Size consistency of a 2-RDM bound: 2 electrons in 4 orbitals of TiFO⁺ with its Ti–F bond stretched to 3.05 Å, far from 4 electrons in 4 orbitals of the singlet [CH][SiH]=O with the three bonds at Si in one plane

A. TiFO⁺, linear at the metal, with its Ti–F bond stretched from 1.77 to 3.05 Å. It lies along z. We keep 2 electrons in 4 localized RHF/def2-SVP orbitals, and freeze the other 36. Filled in the mean field: 1 = σ(Ti–F). Empty: 2 = dxy(Ti), 3 = dx²−y²(Ti), 4 = s(Ti).

B. The singlet CH₂OSi (SMILES [CH][SiH]=O), with the three bonds at Si in one plane. Bond lengths in Å: C–Si 1.79. We keep 4 electrons in 4 delocalized RHF/6-31G* orbitals, named by their main parts, and freeze the other 26. Filled in the mean field: 5 = σ(C–Si) + sp(C), 6 = σ(C–Si) − sp(C). Empty: 7 = p(Si), 8 = σ*(C–Si).

H = Σ h_pq E_pq + ½ Σ (pq|rs)(E_pq E_rs − δ_qr E_ps), where E_pq = a_p†a_q + b_p†b_q, and a and b annihilate up and down electrons. Our bounds are for this finite model, defined by these rounded integrals, with h_pq = h_qp, (pq|rs) = (qp|rs) = (rs|pq) and all others zero. All energies are in millihartree.
h11 = −1268, h22 = −751, h33 = −751, h44 = −716, h55 = −1965, h66 = −1603, h77 = −1058, h88 = −1338, h14 = 155, h56 = 68, h57 = −43, h58 = −217, h67 = 86, h68 = −64, h78 = −29
(11|11) = 667, (11|22) = 204, (11|33) = 204, (11|44) = 255, (22|22) = 635, (22|33) = 609, (22|44) = 306, (33|33) = 635, (33|44) = 306, (44|44) = 247, (55|55) = 544, (55|66) = 424, (55|77) = 322, (55|88) = 486, (66|66) = 472, (66|77) = 278, (66|88) = 430, (77|77) = 362, (77|88) = 308, (88|88) = 504
(12|12) = 1, (13|13) = 1, (14|14) = 68, (23|23) = 13, (24|24) = 11, (34|34) = 11, (56|56) = 78, (57|57) = 28, (58|58) = 93, (67|67) = 31, (68|68) = 66, (78|78) = 21
(11|14) = −155, (22|14) = 43, (33|14) = 43, (44|14) = −1, (55|56) = −8, (55|57) = 9, (55|58) = 78, (55|67) = −29, (55|68) = −12, (55|78) = 20, (66|56) = −59, (66|57) = 35, (66|58) = 50, (66|67) = −42, (66|68) = 51, (66|78) = −7, (77|56) = 31, (77|57) = −11, (77|58) = −18, (77|67) = 16, (77|68) = −37, (77|78) = 2, (88|56) = −8, (88|57) = 21, (88|58) = 89, (88|67) = −24, (88|68) = 25, (88|78) = 4
(12|24) = 3, (13|34) = 3, (56|57) = −13, (56|58) = −36, (56|67) = 36, (56|68) = −40, (56|78) = −7, (57|58) = 20, (57|67) = 4, (57|68) = 8, (57|78) = −17, (58|67) = −18, (58|68) = 30, (58|78) = 4, (67|68) = −24, (67|78) = −15, (68|78) = −3

A and B are so far apart that they don't interact, but we treat them as one system, with one electron added, so N = 7. Does the error of a lower bound add over the two, and how cheaply can we bound the energy E of the lowest doublet to within 0.1, using no density matrix that covers a whole molecule? The variational 2-RDM (two-electron reduced density matrix) lower bound, or bootstrap, is a semidefinite program. Its unknowns are the one- and two-body moments (expectation values), and it minimizes ⟨H⟩ under conditions that the true state meets. The moments that it finds, the minimizer, need not be those of any state. They can be taken real, and averaged over spin rotations, the changes of orbitals' signs that leave H unchanged and a common phase of A's orbitals. For an open shell, averaging over rotations makes the program smaller but the bound weaker. We start with the sum rules ⟨N⟩ = 7, ⟨E_pq N⟩ = 7⟨E_pq⟩ and ⟨S²⟩ = ¾, and with ⟨O†O⟩ ≥ 0 for every O that removes two electrons (the P condition), adds two (Q) or moves one (G). At each step we try further conditions, going on to larger ones, up to a limit, if none gains much. We shortlist them by their results, and from that list keep the cheapest that meets the target, or else the cheapest that gains at least half as much as the best.

For orbital 1, say, n1 = E11, m1 = 2 − n1, q1 = n1 − 1, S1 is its spin, and z1, s1 and d1 project on zero, single and double occupation. A configuration lists the number of electrons in each orbital. The upper bound comes from a trial state, here an equal mixture of the two degenerate lowest doublet eigenvectors, at −6825.594. Its main configurations, with their weights rounded down, are 21002200 47.1%, 20102200 47.1%, 11012200 1.2%, 10112200 1.2%, 21002110 0.34%, 20102110 0.34%. Numbers are computed in floating point unless they are called proved. Proved bounds are rounded outwards. Unproved energies and gains can be off by 1 in their last digit, as we round them so that they add up. Working uses the printed numbers, an expectation value given without working uses the unrounded moments, and a 0 may be a small number rounded.

The best way to share the electrons is A with 3 electrons and spin ½, at −2224.348, and B with 4 electrons and spin 0, at −4601.246. On each alone, P, Q and G leave gaps of 0.026 and 1.358, which add up to 1.384. H has no terms that link A and B, so equally good minimizers can differ in the moments that do, and a difference or violation there may cost no energy.

Step 1. P, Q and G give −6827.313, which leaves a gap of 1.719. We show a few of the moments, rounded, in units of 10⁻⁴. We mostly pick ones that differ a lot from the trial state's, or that a test below depends on.
moment | meaning | trial state | minimizer
n7 | electrons in p(Si) of B | 243 | 323
m5n8 | holes in orbital 5 times electrons in σ*(C–Si) of B | 262 | 347
n7n8 | electrons in p(Si) of B times electrons in σ*(C–Si) of B | 100 | 245
q2n4 | excess electrons in dxy(Ti) of A times electrons in s(Ti) of A | −136 | −148
q3n4 | excess electrons in dx²−y²(Ti) of A times electrons in s(Ti) of A | −136 | −148
E85² | a pair from orbital 5 to σ*(C–Si) of B | −1305 | −1474
E87² | a pair from p(Si) of B to σ*(C–Si) of B | 115 | 128
Against the trial state, the minimizer changes the terms of H that move no electrons by +2.74. Among the others, it saves most on moving a pair from orbital 5 to σ*(C–Si) of B (−1.57), then two electrons from orbital 6 to p(Si) of B and σ*(C–Si) of B (−0.77), then a pair from σ(Ti–F) of A to s(Ti) of A (−0.57).

From the trial state to the minimizer, A's mean number of electrons goes 3.0000 → 3.0000, its variance 0.0000 → 0.0005 and its squared spin 0.7500 → 0.7512. A's energy changes by −0.09035, and B's by −1.62816.

At each step we separately build a bound on each molecule's own energy, and may reserve a numbered test for one of them, even if other kinds of test promise more. To find the other numbered tests, we scan thousands of simple inequalities at the minimizer, and pick a few that it breaks, favouring short ones with a large estimated gain.

(1) An orbital that is empty or doubly occupied acts as a spin ½ (Anderson's pseudospin), which adding a pair flips. W = ¼[(n7 − 1)(n8 − 1) + (E78² + E87²)] is a product of the pseudospins of p(Si) of B and σ*(C–Si) of B. It is ¼ or −¾ if neither is singly occupied, and otherwise 0. So W ≤ ¼(1 − s7).
⟨¼(1 − s7) − W⟩ = ⟨¼ n8 + ½ d7 − ¼ n7n8 − ½ E87²⟩ = ¼(333) + ½(41) − ¼(245) − ½(128) = −21.5, which is impossible. The trial state gives 16.6.

(2) X = −q2 − q3 − n4, or 2 less the electrons in dxy(Ti) of A, dx²−y²(Ti) of A and s(Ti) of A, takes integer values, so X² ≥ X.
⟨X⟩ = ⟨−q2 − q3 − n4⟩ = −(−5003) − (−5003) − 276 = 9730
⟨X²⟩ = ⟨2 + n4 − s2 − s3 + 2 d4 + 2 q2q3 + 2 q2n4 + 2 q3n4⟩ = 20000 + 276 − 4997 − 4997 + 2(9) + 2(6) + 2(−148) + 2(−148) = 9720
⟨½X(X − 1)⟩ = ½(9720) − ½(9730) = −5, which is impossible. The trial state gives 6.6. Mixing in 5/11.6 ≈ 43% of the trial state would repair it, so alone it can close at most that much of the gap.

(3) Let F be the part of H on molecule B.
Diagonalizing it for each number of electrons and spin that can occur there, and rounding down to eighths, shows that F is at least: (0, 0) 0, (1, ½) −2041.25, (2, 0) −3458, (2, 1) −3261, (3, ½) −4257.625, (3, 3/2) −3814.875, (4, 0) −4601.25, (4, 1) −4457.625, (4, 2) −4033, (5, ½) −4519.125, (5, 3/2) −4225.625, (6, 0) −4081.5, (6, 1) −3885.625, (7, ½) −3133.125, (8, 0) −1688.
With X = n5 + n6 + n7 + n8 − 4, it follows that F ≥ L = −4601.625 − 344 X. This is a subsystem constraint.
As plain numbers, the minimizer has ⟨F⟩ = −4602.87 and ⟨X⟩ = 0, so ⟨F − L⟩ = −4602.87 + 4601.625 + 344(0) = −1.245, which is impossible. The trial state gives 0.38. So alone it can close at most 1.245/1.625 ≈ 77% of the gap.

Erdahl's T1 condition is ⟨O†O + OO†⟩ ≥ 0 for any sum O of products of three annihilators. The three-body terms cancel. T2 is like T1, but for products of a creator followed by two annihilators. T2′ extends T2 by letting each of its two squares add its own single annihilators, on any of the same orbitals, to O. Braces limit O to some orbitals. Three sets in braces give the orbitals for each of O's three factors. Doublet or quartet limits O to that spin. We can ask that a few orbitals have a positive reduced density matrix, with only the electron numbers and spins that the other orbitals can complete. Its higher moments are new unknowns, shared with any other condition on those orbitals.
A condition's cost is its number of Lagrange multipliers: one for an equation or inequality, and r(r + 1)/2 for each spin block with r rows, which makes 6304 for P, Q and G. Its least eigenvalue is that of its matrix at the current minimizer, in the moments' units, with a row for each distinct product of operators. Its gain is the rise in the bound when we add it and solve again. A density matrix has a row for each allowed state. Higher moments are chosen to make the least eigenvalue as large as possible, even where kept conditions share them.
We usually include T1 or T2 on one whole molecule, drawn at random. To search for good orbitals for another condition, we estimate the gains of many choices, solve with up to three of the most promising, and list the best. Other candidates may just take the orbitals of a numbered test. In all we solve with 15 conditions, and list 11.
condition | cost | least eigenvalue | gain
(2) alone | 1 | – | 0.020
(3) alone | 1 | – | 0.712
density matrix of {7,8} | 15 | −11 | 0.107
(1) for every choice of orbitals | 56 | – | 0.095
density matrix of {2,3,4} | 105 | −0.07 | 0.062
T1 on {1,2,3,4} | 220 | −2.1 | 0.009
density matrices of {5,6,7}, {5,6,8}, {5,7,8} and {6,7,8} | 420 | −4.5 | 1.444
quartet T1 on {1,2,4,5,6,7,8} | 630 | −9.9 | 0.173
density matrix of {1,5,6,8} | 944 | −0.81 | 1.220
T2′ on {5,7,8}†{5,6}{6,7,8} | 981 | −42 | 1.328
T2 on {5,6,7,8}†{5,6}{6,7,8} | 1200 | −40 | 1.324
We keep the density matrices of {5,6,7}, {5,6,8}, {5,7,8} and {6,7,8}, and the gap falls to 0.275.

Step 2. The unit is now 10⁻⁵.
moment | meaning | trial state | minimizer
m1n7 | holes in σ(Ti–F) of A times electrons in p(Si) of B | 66 | 414
m1q2 | holes in σ(Ti–F) of A times excess electrons in dxy(Ti) of A | −1358 | −1421
m1q3 | holes in σ(Ti–F) of A times excess electrons in dx²−y²(Ti) of A | −1358 | −1421
n4n7 | electrons in s(Ti) of A times electrons in p(Si) of B | 66 | 428
E41² | a pair from σ(Ti–F) of A to s(Ti) of A | −5063 | −5601

A's mean number of electrons goes 3.0000 → 2.9998, its variance 0.0000 → 0.0002 and its squared spin 0.7500 → 0.7510. A's energy changes by −0.084, and B's by −0.191.

(4) X = −m1 − q2 − q3 takes integer values, so X² ≥ X.
⟨X⟩ = ⟨−m1 − q2 − q3⟩ = −2705 − (−50011) − (−50018) = 97324
⟨X²⟩ = ⟨2 + m1 + 2 z1 − s2 − s3 + 2 m1q2 + 2 m1q3 + 2 q2q3⟩ = 200000 + 2705 + 2(81) − 49989 − 49982 + 2(−1421) + 2(−1421) + 2(29) = 97270
⟨½X(X − 1)⟩ = ½(97270) − ½(97324) = −27, which is impossible. The trial state gives 66. So alone it can close at most 27/93 ≈ 29% of the gap.

The Brillouin conditions are ⟨[H, E_pq]⟩ = 0, which holds in any eigenstate.
We solve with 13 conditions, and list 10.
condition | cost | least eigenvalue | gain
(4) alone | 1 | – | 0.007
Brillouin conditions | 28 | – | 0.001
density matrix of {1,3,4} | 105 | −3.3 | 0.007
(4) for every choice of orbitals | 168 | – | 0.007
T1 on {6,8}{5,6,7}{5,7,8} | 181 | −40 | 0.112
density matrices of {1,2,4}, {1,3,4}, {1,4,6} and {1,4,8} | 420 | −3.3 | 0.048
quartet T1 on {1,2,3,5,6,7,8} | 630 | −11 | 0.023
T2′ on {5,7,8}†{5,6}{6,7,8} | 981 | −35 | 0.079
T2 on {5,6,7,8}†{5,7}{5,6,8} | 1200 | −35 | 0.095
T2 on {5,6,7,8} | 2380 | −59 | 0.155
We keep T1 on {6,8}{5,6,7}{5,7,8}, and the gap falls to 0.163.

Step 3.
moment | meaning | trial state | minimizer
m1n4 | holes in σ(Ti–F) of A times electrons in s(Ti) of A | 2847 | 2889
S2·S5 | spin correlation of dxy(Ti) of A and orbital 5 | 0 | −57
S3·S5 | spin correlation of dx²−y²(Ti) of A and orbital 5 | 0 | −57
E41² | a pair from σ(Ti–F) of A to s(Ti) of A | −5063 | −5596
E85E76 | electrons from orbital 5 to σ*(C–Si) of B and from orbital 6 to p(Si) of B | 10602 | 10937

A's mean number of electrons goes 3.0000 → 2.9998, its variance 0.0000 → 0.0002 and its squared spin 0.7500 → 0.7511. A's energy changes by −0.086, and B's by −0.077.

(5) X = n4 − m1, the electrons in σ(Ti–F) of A and s(Ti) of A less 2, takes integer values, so X² ≥ X.
⟨X⟩ = ⟨n4 − m1⟩ = 2718 − 2706 = 12
⟨X²⟩ = ⟨m1 + n4 + 2 z1 + 2 d4 − 2 m1n4⟩ = 2706 + 2718 + 2(80) + 2(97) − 2(2889) = 0
⟨½X(X − 1)⟩ = ½(0) − ½(12) = −6, which is impossible. The trial state gives 0.

(6) Let F be the part of H on molecule B.
Diagonalizing it for each number of electrons and spin that can occur there shows that F is at least: (0, 0) 0, (1, ½) −2041.25, (2, 0) −3458, (2, 1) −3261, (3, ½) −4257.625, (3, 3/2) −3814.875, (4, 0) −4601.25, (4, 1) −4457.625, (4, 2) −4033, (5, ½) −4519.125, (5, 3/2) −4225.625, (6, 0) −4081.5, (6, 1) −3885.625, (7, ½) −3133.125, (8, 0) −1688.
With X = n5 + n6 + n7 + n8 − 4 and T = S5 + S6 + S7 + S8, it follows that F ≥ L = −4601.25 − 131 X + 195 X² + 23 T².
As plain numbers, the minimizer has ⟨F⟩ = −4601.323, ⟨X⟩ = 0.00016, ⟨X²⟩ = 0.00019 and ⟨T²⟩ = 0.00014, so ⟨F − L⟩ = −4601.323 + 4601.25 + 131(0.00016) − 195(0.00019) − 23(0.00014) ≈ −0.092, which is impossible. The trial state gives 0.

A triangle inequality says that the probabilities of an occupation pattern on three spin orbitals and of its opposite have a nonnegative sum.
We solve with 15 conditions, and list 11.
condition | cost | least eigenvalue | gain
(6) alone | 1 | – | 0.084
(5) alone | 1 | – | 0.005
density matrix of {1,4} | 15 | −1.4 | 0.009
Brillouin conditions | 28 | – | 0.001
quartet T1 on {1,2,3,4,5,6} | 210 | 1.3 | 0.000
density matrices of {1,2,4}, {1,3,4}, {1,4,6} and {1,4,8} | 420 | −3.3 | 0.047
density matrix of {1,3,4,8} | 944 | −0.83 | 0.009
T1 on {1,5,7}{4,7,8}{1,5,6,7} | 981 | −6.0 | 0.010
all triangle inequalities | 1120 | −8.2 | 0.006
T2 on {1,2,3,4}†{2,4}{1,3,4} | 1200 | −35 | 0.070
T2 on {5,6,7,8} | 2380 | −15 | 0.047
We keep (6) alone, and the gap falls to 0.079.

In place of our additions, the density matrices of {1,2,3,4} and {5,6,7,8} would treat each molecule exactly, cost 1888 and leave 0.000. Since H conserves A's number of electrons, we could also fix it with further sum rules, and take the least of the bounds for all possible numbers. For those nearest the trial state's, P, Q and G alone then give −6399.882 for 2, −6827.096 for 3 and −6457.213 for 4.

Our three additions cost 602, and meet the target. Leaving out each addition in turn would lose 0.000, 0.000 and 0.084. So the density matrices of {5,6,7}, {5,6,8}, {5,7,8} and {6,7,8}, the costliest that the target can spare, could now be dropped, which would save 420 and leave a gap of 0.079. For comparison, P, Q and G would leave 0.229 with all of T1 at a cost of 15792, or 0.000 with all of T2′ at a cost of 164856.

For the member of the multiplet with Sz = S, which S₊ annihilates, instead of the average over rotations, P, Q and G alone would cost 18200 and leave an energy gap of 1.660.

For the conditions that we kept, the Lagrange multipliers write H as a constant plus terms with nonnegative expectation values (a sum-of-squares certificate, too long to print). Rounding them and the trial state, checking in exact arithmetic and rounding the result outwards proves −6825.674 ≤ E ≤ −6825.594.
Evaluating the certificate in the trial state shows where the remaining gap is, rounded so as to add up: 0.017 in P, 0.008 in Q, 0.050 in G and 0.004 in (6). The other conditions have under 0.001 each.